He⁺ in a hard sphere with a field gradient

In atomic units and without spin, H = ½p² − 2/r − 20(2z² − x² − y²) in the continuum ball r < 1, with ψ = 0 at its wall. Enclose E, the lowest level with L_z = 1 and odd parity in z. Levels are counted within that sector.

Bounds are rounded outwards (lower ones and floors down, upper ones up). Gaps come from the printed numbers.

Split off U = −20(2z² − x² − y²), which is at least −40 in the ball. The rest separates, and local energies bound its first levels:
level | orbital | at least | with U = −40
1 | 3d | 13.31 | −26.69
2 | 5g | 30.58 | −9.42
3 | 4d | 37.25 | −2.75
4 | 7i | 52.55 | 12.55
5 | 6g | 65.00 | 25.00
6 | 5d | 71.26 | 31.26

Try f = r²(1 − r)Y(2, 1), where Y(ℓ, m) are normalized spherical harmonics with Condon–Shortley signs.
  (2z² − x² − y²)Y(2, 1) = r²[(2/7)Y(2, 1) + (2√6/7)Y(4, 1)], and ⟨r²⟩ = 28/55.
With ⟨½p²⟩ = 18 and ⟨1/r⟩ = 3/2, E ≤ 18 − 3 − 32/11 ≤ 12.10, and the variance is 179.3. Temple's bound E ≥ ⟨H⟩ − variance/(ρ − ⟨H⟩) needs a floor ρ under level 2 but above ⟨H⟩, and −9.42 is too low.

To raise it, replace U by sU − 40(1 − s), so that every level rises with s. A floor ρ for one level then stays valid at larger s. There, each negative root of (H − ρ)v = μ(H − ρ)²v in a basis gives a floor ρ + 1/μ for one of the levels below (Lehmann). With 56 polynomials, and each s chosen beforehand from their Ritz values:
s | floor used | new floors, from level 1 | seconds, given the matrices
0.15 | 31.26 for level 6 | −21.12, −4.17, 2.96, 17.71, 30.39 | 0.003
0.5 | 30.39 for level 5 | −8.58, 7.73, 16.38, 29.57 | 0.002
0.8 | 29.57 for level 4 | 1.56, 17.72, 27.85 | 0.003
1 | 27.85 for level 3 | 7.98, 24.34 | 0.003
With ρ = 24.34 as the floor for level 2, the single function f gives about 12.091 − 179.3/12.25, so E ≥ −3. Four orthogonal functions, each normalized, do better:
function | row of H | row of H² | coefficient
r²(1 − r)Y(2, 1) | 12.09, 6.18, −7.59, 0 | 325.53, 733.23, −364.55, −201.36 | 50
r²(1 − r)(r − 7/10)Y(2, 1) | 6.18, 41.95, −4.71, −5.82 | 733.23, 3452.24, −523.29, −958.94 | −11
r⁴(1 − r)Y(4, 1) | −7.59, −4.71, 30.85, 16.53 | −364.55, −523.29, 1946.68, 4029.15 | 8
r⁴(1 − r)(r − 11/14)Y(4, 1) | 0, −5.82, 16.53, 81.76 | −201.36, −958.94, 4029.15, 15075.83 | −2
That mixture has ⟨H⟩ ≈ 24776.31/2689 ≈ 9.21, ⟨H²⟩ ≈ 279488.76/2689 ≈ 103.94 and variance 19.1, so 7.9 ≤ E ≤ 9.3.

Lehmann's lower bound is Temple's for the best mixture. Here it and Ritz's upper bound use polynomials in r, x, y and z that vanish at the wall, and Δ ≈ 16.4 is the distance to level 2.
degree | functions | Lehmann from 24.34 | Ritz | gap/Δ | seconds, given the matrices
3 | 1 | −3 | 13 | 0.98 | 0.004
4 | 2 | 7.6 | 10.9 | 0.20 | 0.003
5 | 4 | 7.7 | 8.8 | 0.067 | 0.004
6 | 6 | 7.98 | 8.26 | 0.017 | 0.003
7 | 9 | 7.984 | 8.069 | 0.0052 | 0.005
9 | 16 | 7.9892 | 7.9929 | 2.3e-4 | 0.003
11 | 25 | 7.98952 | 7.98972 | 1.2e-5 | 0.004
13 | 36 | 7.9896479 | 7.9896554 | 4.6e-7 | 0.004
The first floor, −9.42, is below E itself.

The best function has ⟨2z² − x² − y²⟩ ≈ 0.428 (f has 0.145), and its largest weights are 0.8398 on Y(2, 1), 0.1526 on Y(4, 1), 0.0074 on Y(6, 1), 1.5e-4 on Y(8, 1) and 1.6e-6 on Y(10, 1) (uncertified).

Scaling the applied field:
factor | steps in s | level 2's floor before | after | lower | upper
0.1 | 1 | 26.58 | 30.10 | 13.0413 | 13.0414
0.3 | 1 | 18.58 | 28.98 | 12.3466 | 12.3467
0.7 | 2 | 2.58 | 26.40 | 10.2506 | 10.2507
1 | 4 | −9.42 | 24.34 | 7.9896 | 7.9897
1.3 | 5 | −21.42 | 22.25 | 5.1128 | 5.1129